A moment hierarchy for Fe₇Mo as a sulfide-bridged trigonal prism with both ends capped

Sites 1, 3, 4, 5 are Fe³⁺ (s = 5/2); sites 2, 6, 7 are Fe²⁺ (s = 2); site 8 is Mo³⁺ (s = 3/2). H = Σ J Sᵢ·Sⱼ over 15 bonds (model values, cm⁻¹):
J = 300 on 1–3, 1–4, 3–4, 5–8
J = 200 on 1–2, 2–3, 2–4, 5–6, 5–7, 6–8, 7–8
J = 100 on 2–5, 3–6, 4–7, 6–7
It has 648,000 states and 2 site symmetries. Enclose its ground-state energy E₀.

Bounds are rounded outwards (lower ones down, upper ones up). Gaps and percentages come from the printed bounds.

Luttinger–Tisza. As a matrix, J + diag(μ) ⪰ 0 for μ = 331 on {1}, 273 on {2}, 358 on {3,4}, 386 on {5}, 275 on {6,7} and 285 on {8}. Then H + ½Σ μSᵢ² is a sum of squares, and E₀ ≥ −½Σ μ s(s+1) = −½(331×8.75 + 273×6 + 2×358×8.75 + 386×8.75 + 2×275×6 + 285×3.75) ≥ −9272.8. With s² instead, unentangled states have ⟨H⟩ ≥ −6444.8.

Or split H into solvable pieces and their symmetry images, and add up the minima. S(A) sums the spins on the sites A:
  100 S(1,2,3,4)² ≥ 100×(1/2)×(3/2) = 75
  50 S(5,6,7,8)² ≥ 0
  50 S(1,3,4)² ≥ 50×(1/2)×(3/2) = 37.5
  50 S(5,6,8)² ≥ 0; likewise S(5,7,8)²
  100 S₂·S₅ ≥ −100×2×(5/2 + 1) = −700
  100 S₃·S₆ ≥ −100×2×(5/2 + 1) = −700; likewise S₄·S₇
Pairs in several pieces get their full J: 200 + 100 = 300 on 1–3, 3–4; 2×100 = 200 on 5–6, 6–8; 3×100 = 300 on 5–8 (and pairs equivalent by symmetry). Subtract the squares' s(s+1) terms, 600×8.75 + 300×6 + 150×3.75 = 7612.5. So E₀ ≥ 75 + 37.5 − 700 − 2×700 − 7612.5 = −9600. Luttinger–Tisza's optimum would make 100 S(1,2,3,4)² ≈ 36, below its minimum.

From above, couple spins of sizes a and b to c (a ⊗ b → c), step by step. In a coupled state Sᵢ acts as gᵢS(A) (projection theorem), with g = 1 at first. Joining A to B adds the energy K times the product S(A)·S(B), where K = Σ J gᵢgⱼ over the bonds between them:
  Align S(2,6,7) to 6: g = 1/3, inner bonds 100×4 = 400.
  Align S(3,4) to 5: g = 1/2, inner bonds 300×6.25 = 1875.
  S₅ with S₈, 5/2 ⊗ 3/2 → 3: product (12 − 8.75 − 3.75)/2 = −0.25, K = 300, energy −75; g scales by (8.75 − 0.25)/12 = 17/24 and 7/24.
  S₁ with S(3,4), 5/2 ⊗ 5 → 5/2: product (8.75 − 8.75 − 30)/2 = −15, K = 2×300×(1/2) = 300, energy −4500; g scales by (8.75 − 15)/8.75 = −5/7 and 12/7.
  S(1,3,4) with S(5,8), 5/2 ⊗ 3 → 11/2: product (35.75 − 8.75 − 12)/2 = 7.5, K = 0, energy 0; g scales by (8.75 + 7.5)/35.75 = 5/11 and 6/11.
  S(1,3,4,5,8) with S(2,6,7), 11/2 ⊗ 6 → 1/2: product (0.75 − 35.75 − 42)/2 = −38.5, K = 200×(−25/77)×(1/3) + 2×200×(1/3)×(30/77) + 2×100×(1/3)×(30/77) + 100×(1/3)×(17/44) + 2×200×(1/3)×(17/44) + 2×200×(7/44)×(1/3) = 10925/77, energy −5462.5.
So E₀ ≤ 400 + 1875 − 75 − 4500 − 5462.5 = −7762.5, with S = 1/2.

Matrix-product states of spin 3/2 keeping 10, 30, 97 and 98 multiplets (3 s) certify E₀ ≤ −8044.9, −8085.4, −8087.9 and −8087.9. From below, minimize ⟨H⟩ over moments that obey ⟨O†O⟩ ≥ 0 for O in a growing span of operators, and two commutator conditions that any ground state meets. Quadratics are Sᵢ·Sⱼ, Sᵢ×Sⱼ and the symmetric traceless tensors SᵢᵃSⱼᵇ (also with i = j). Gaps are relative to the best trial energy, −8087.9:
  the identity and the 8 spins, which is Luttinger–Tisza with the best μ (18 moments, <0.1 s): E₀ ≥ −9254.8, gap 14%
  + quadratics on the 15 bonds (188 moments, 0.1 s): E₀ ≥ −8301.2, gap 2.6%
  + quadratics on 27 pairs within distance 2 (244 moments, 0.3 s): E₀ ≥ −8232.7, gap 1.8%
  + quadratics on all 28 pairs (244 moments, 0.3 s): E₀ ≥ −8231.0, gap 1.8%
  + ⟨[H, Sᵢ·Sⱼ×Sₖ]⟩ = 0 (244 moments, 0.3 s): E₀ ≥ −8224.9, gap 1.7%
  + ⟨[O†, [H, O]]⟩ ≥ 0 (244 moments, 1 s): E₀ ≥ −8211.2, gap 1.5%
  + Sᵢ(Sⱼ·Sₖ) and Sᵢ·Sⱼ×Sₖ on connected sites (1510 moments, 5 s): E₀ ≥ −8135.3, gap 0.59%
So −1016.92 ≤ E₀/8 ≤ −1010.98. Entanglement gains at least −6444.8 + 8087.9 = 1643.1 cm⁻¹, and the enclosure's width, 47.4, is 2.9% of that.

The quadratics gain 1023.8 in reaching −8231.0. That bound falls to −8336.5 (10% of the gain lost) without Sᵢ·Sⱼ, falls to −9096.5 (85% of the gain lost) without Sᵢ×Sⱼ and falls to −8233.2 (under 1% of the gain lost) without the tensors.

Uncertified mean ⟨Sᵢ·Sⱼ⟩ in the last relaxation (trial state in brackets), for 13 of the 28 pairs:
  distance 1: 3.53 (3.15) on 1–2, −5.99 (−5.48) on 2 pairs like 1–3, −3.98 (−3.45) on 2 pairs like 2–3, −5.34 (−5.46) on 2–5, 1.45 (−0.12) on 3–4, −5.28 (−4.88) on 2 pairs like 3–6, −4.16 (−4.33) on 2 pairs like 5–6
  distance 2: −3.35 (−3.09) on 1–5
  distance 3: −1.62 (−2.16) on 1–8
The pieces' gap of 19% arises as the trial state's unrounded correlations give 100 S(1,2,3,4)² ≈ 264 against 75, 50 S(5,6,7,8)² ≈ 174 against 0, 50 S(1,3,4)² ≈ 206 against 37.5, 50 S(5,6,8)² ≈ 201 against 0, 100 S₂·S₅ ≈ −546 against −700 and 100 S₃·S₆ ≈ −488 against −700.

With ⟨H⟩ at most the trial energy, quadratics and commutators certify that in any ground state ⟨Sᵢ·Sⱼ⟩ on 1–2 is in [−4.15, 4.89], which leaves its sign open. Likewise S(S+1) ≤ 8.7, so the total spin is at most 3/2.